A lower bound worked in full for the mercaptomethyl cation (H₂CSH⁺) with its H1–C–S–H3 dihedral at 90°, (4e, 3o)

The model geometry is planar Cs, with these bond lengths in Å: C–S 1.62; C–H1 1.09; C–H2 1.09; S–H3 1.36. Angles: H1–C–S 117°, H2–C–S 124°, H3–S–C 99°. Dihedral: H1–C–S–H3 180°. From there the two halves turn rigidly about C–S, until the dihedral H1–C–S–H3 is 90°. H is the Coulomb Hamiltonian of 4 electrons in the 3 natural orbitals of a singlet CASSCF/def2-SVP solution, with 10 inner orbitals kept full.

Orbitals (main atomic weights):
1: σ(C–S, S–H3); S 3p 42%, C 2s 24%, H3 1s 16%
2: mixed; S 3p 58%, C 2p 19%
3: mixed; C 2p 50%, S 3p 26%, non-valence 13%

With E_pq = Σ_σ a†_pσ a_qσ, and leaving out the constant energy of the nuclei and inner orbitals, H = Σ h_pq E_pq + ½ Σ (pq|rs)(E_pq E_rs − δ_qr E_ps). The integrals below, rounded to whole millihartrees (mEh), define this finite model, whose lower bounds say nothing about the continuum. Those not related to them by permutation symmetry are zero.
h₁₁ = −2272, h₂₂ = −2032, h₃₃ = −1620, h₁₂ = −152, h₁₃ = −15, h₂₃ = 23
(11|11) = 468, (22|22) = 468, (33|33) = 474, (11|22) = 402, (11|33) = 413, (22|33) = 446
(12|12) = 41, (13|13) = 45, (23|23) = 120
(11|12) = 35, (11|13) = 6, (11|23) = −29, (12|13) = −8, (12|22) = 21, (12|23) = −42, (12|33) = 37, (13|22) = −14, (13|23) = 9, (13|33) = −14, (22|23) = 20, (23|33) = −24

Enclose its lowest singlet energy E by a trial state and a certificate short enough to check.

Energy bounds are rounded outwards (lower ones down, upper ones up), and floors on eigenvalues are rounded down. Gaps come from the printed energies.

The determinant Φ with occupations |220⟩ has E₀ = 2h₁₁ + 2h₂₂ + (11|11) + (22|22) + 4(11|22) − 2(12|12) = −6146. These orthogonal functions have its spin:
E₃₂²Φ/2, with coupling to Φ (23|23) = 120, lies −2h₂₂ + 2h₃₃ − (22|22) + (33|33) − 4(11|22) + 4(11|33) + 2(12|12) − 2(13|13) = 866 above it
E₃₁²Φ/2, with coupling to Φ (13|13) = 45, lies −2h₁₁ + 2h₃₃ − (11|11) + (33|33) − 4(11|22) + 4(22|33) + 2(12|12) − 2(23|23) = 1328 above it
On Φ and these, H − E₀ has the lower triangle [0; 120, 866; 45, 41, 1328]. The coefficients 1, −0.13, −0.03 give E ≤ −6146 − 17.7496/1.0178 ≤ −6163.43. Full CI, which is numerically exact, gives E ≤ −6163.457, so the correlation energy E₀ − E is 17.457 mEh.

On 4 electrons, H is a sum over pairs of K = (h + h′)/3 + v, where h and h′ act on the pair's two electrons and v is their repulsion. A singlet has on average 3 singlet and 3 triplet pairs. Each costs at least K's lowest eigenvalue for its spin (the D condition). The normalized pair 11 has 2×(−2272)/3 + 468 = −1046.7, and 12 has (−2272 − 2032)/3 + 402 ± 41. Here are K's blocks, as rounded lower triangles, each with a floor on its eigenvalues that was proved by exact elimination.
Singlet 11, 12, 13, 22, 23, 33: [−1046.7; −22.2, −991.7; 1.4, −29.3, −839.3; 41.0, −42.0, −59.4, −886.7; −11.3, −61.0, −4.7, 39.1, −651.3; 45.0, 12.7, −26.9, 120.0, −23.1, −606.0] ≥ −1063.1
Triplet 12, 13, 23: [−1073.7; −13.3, −929.3; −23.0, −22.7, −891.3] ≥ −1078.3
So E ≥ −3×1063.1 − 3×1078.3 = −6424.2, a gap of 1494% of the correlation energy.

Holes give the Q condition. The full shell has the Fock elements F₁₁ = −2272 + 468 + 2×402 − 41 + 2×413 − 45 = −260, F₂₂ = −2032 + 468 + 2×402 − 41 + 2×446 − 120 = −29, F₃₃ = −1620 + 474 + 2×413 − 45 + 2×446 − 120 = 407, F₁₂ = −31, F₁₃ = −9 and F₂₃ = −31, and the energy tr(h + F) = −5806. Its 2 holes have −F for h and the same repulsion, and form one singlet pair.
Singlet 11, 12, 13, 22, 23, 33: [988.00; 93.34, 732.00; 21.21, −6.00, 311.00; 41.00, 73.54, −59.40, 526.00; −11.31, −47.00, 77.00, 72.12, 188.00; 45.00, 12.73, −7.07, 120.00, 9.90, −340.00] ≥ −357.46
So E ≥ −5806 − 357.46 = −6163.46, which is exact but for rounding, since any state of one pair is allowed.